A particle in a floor plan of eight rectangles

· A B ·
C D E F
G H · ·

The columns are 3, 4, 1 and 3 wide, and the rows, from the top, 2, 2 and 2 high. Bound the lowest eigenvalue λ of the continuum −∇² in the lettered region, with ψ = 0 on its walls. Then bound the probabilities of some well-occupied rectangles.

Bounds, including those on probabilities, are rounded outwards (lower ones down, upper ones up). Gaps and the probabilities' ranges come from the printed bounds.

Enlarging the region lowers λ, so the enclosing 11×6 box gives λ ≥ π²(1/121 + 1/36) ≥ 0.3557. Rounding it into a disc of the same area 46 also lowers it (Faber–Krahn), so λ ≥ 2.4048²π/46 ≥ 0.3949. Along a wall-to-wall chord of length ℓ, the kinetic energy is at least π²/ℓ² per unit probability. Summed over the axis-parallel chords through a point, 1/ℓ² is 1/121 + 1/36 = 157/4356 in D; 1/49 + 1/36 = 85/1764 in H; 1/36 + 1/25 = 61/900 in A; 1/121 + 1/16 = 137/1936 in C and E; 1/49 + 1/16 = 65/784 in G; 1/25 + 1/16 = 41/400 in B; and no less in F. So λ ≥ 157π²/4356 ≥ 0.3557.

The inscribed 7×4 rectangle CDGH gives λ ≤ 65π²/784 ≤ 0.8183. A better trial state mixes the normalized ground states of three rectangles, each extended by zero: u₁ on CDGH (7×4, level 0.8183), u₂ on ADH (4×6, level 0.8911) and u₃ on ABDE (5×4, level 1.012). Where they overlap, (∫uᵢuⱼ, ∫∇uᵢ·∇uⱼ) is (0.564, 0.269) for u₁u₂; (0.194, −0.109) for u₁u₃; (0.753, 0.504) for u₂u₃. These are rounded to the safe side, and ψ = 10u₁ + 3u₂ + 6u₃ has ∫ψ² ≥ 229.228 and ∫|∇ψ|² ≤ 147.4859, so λ ≤ 0.6435.

Hersch's method gives each shared edge its own number p, and adds p∫ψ² over that edge to the energy on one side and −p∫ψ² on the other, which changes nothing in total. Each rectangle then separates into intervals with these Robin coefficients at their ends (∞ at walls), and λ is at least the lowest rectangle's level. The table gives each interval's two coefficients and its ground state, with rounded constants and coordinates measured within the rectangle, and adds up the exact levels, each rounded down.

rectangle | x ends: ground state | y ends: ground state | level ≥
A | (∞, 0.8): sin(0.620x) | (−0.4, ∞): sin(0.380(2−y)) | 0.384 + 0.144 = 0.528
B | (−0.8, ∞): sin(0.759(1−x)) | (−0.5, ∞): (2−y) | 0.576
C | (∞, −0.5): sinh(0.429x) | (0.1, ∞): sin(0.844(2−y)) | −0.185 + 0.712 = 0.527
D | (0.5, 0.8): sin(0.466(4−x) + 0.53) | (0.3, 0.4): cos(0.558y − 0.49) | 0.217 + 0.311 = 0.528
E | (−0.8, 1.3): sinh(0.682(1−x) + 0.58) | (∞, 0.5): sin(1.01y) | −0.465 + 1.028 = 0.563
F | (−1.3, ∞): sinh(1.30(3−x)) | (∞, ∞): sin(πy/2) | −1.688 + 2.467 = 0.779
G | (∞, −0.3): sin(0.181x) | (∞, −0.1): sin(0.716y) | 0.032 + 0.512 = 0.544
H | (0.3, ∞): sin(0.523(4−x)) | (∞, −0.3): sin(0.526y) | 0.273 + 0.277 = 0.550

Hence λ ≥ 0.527, set by C. Subdividing tightens this. Each row below uses the optimal p on its grid for the lower bound, and Rayleigh–Ritz with piecewise biquadratic functions for the upper one. Graded parts grow as 1:3:5:… from both ends.

parts per side | numbers p | functions | lower | upper | gap/upper | time
1 | 9 | 19 | 0.535 | 0.598 | 11% | 5 ms
2 equal | 50 | 101 | 0.555 | 0.590 | 5.9% | 8 ms
4 equal | 228 | 457 | 0.569 | 0.586 | 2.9% | 20 ms
8 equal | 968 | 1937 | 0.5771 | 0.5847 | 1.3% | 60 ms
8 graded | 968 | 1937 | 0.5801 | 0.5840 | 0.67% | 60 ms
16 graded | 3984 | 7969 | 0.5827 | 0.5838 | 0.19% | 0.5 s

The certificate's 0.527 closes 70% of the gap between Faber–Krahn's 0.3949 and the upper bound 0.5838.

Add a potential ±v where the ground state has probability P. As a trial state it gives λ(±v) ≤ λ ± vP, so with λ ≤ 0.5838, Hersch's lower bounds on λ(+v) and λ(−v) confine P.

place | v | λ(+v) ≥ | λ(−v) ≥ | proved range of P | best trial state
D | 0.1 | 0.6343 | 0.5272 | 50.5% to 56.6% | 53.5%
H | 0.1 | 0.6000 | 0.5620 | 16.2% to 21.8% | 19.0%
A | 0.1 | 0.5948 | 0.5673 | 11.0% to 16.5% | 13.7%
C | 0.2 | 0.5933 | 0.5670 | 4.7% to 8.4% | 6.5%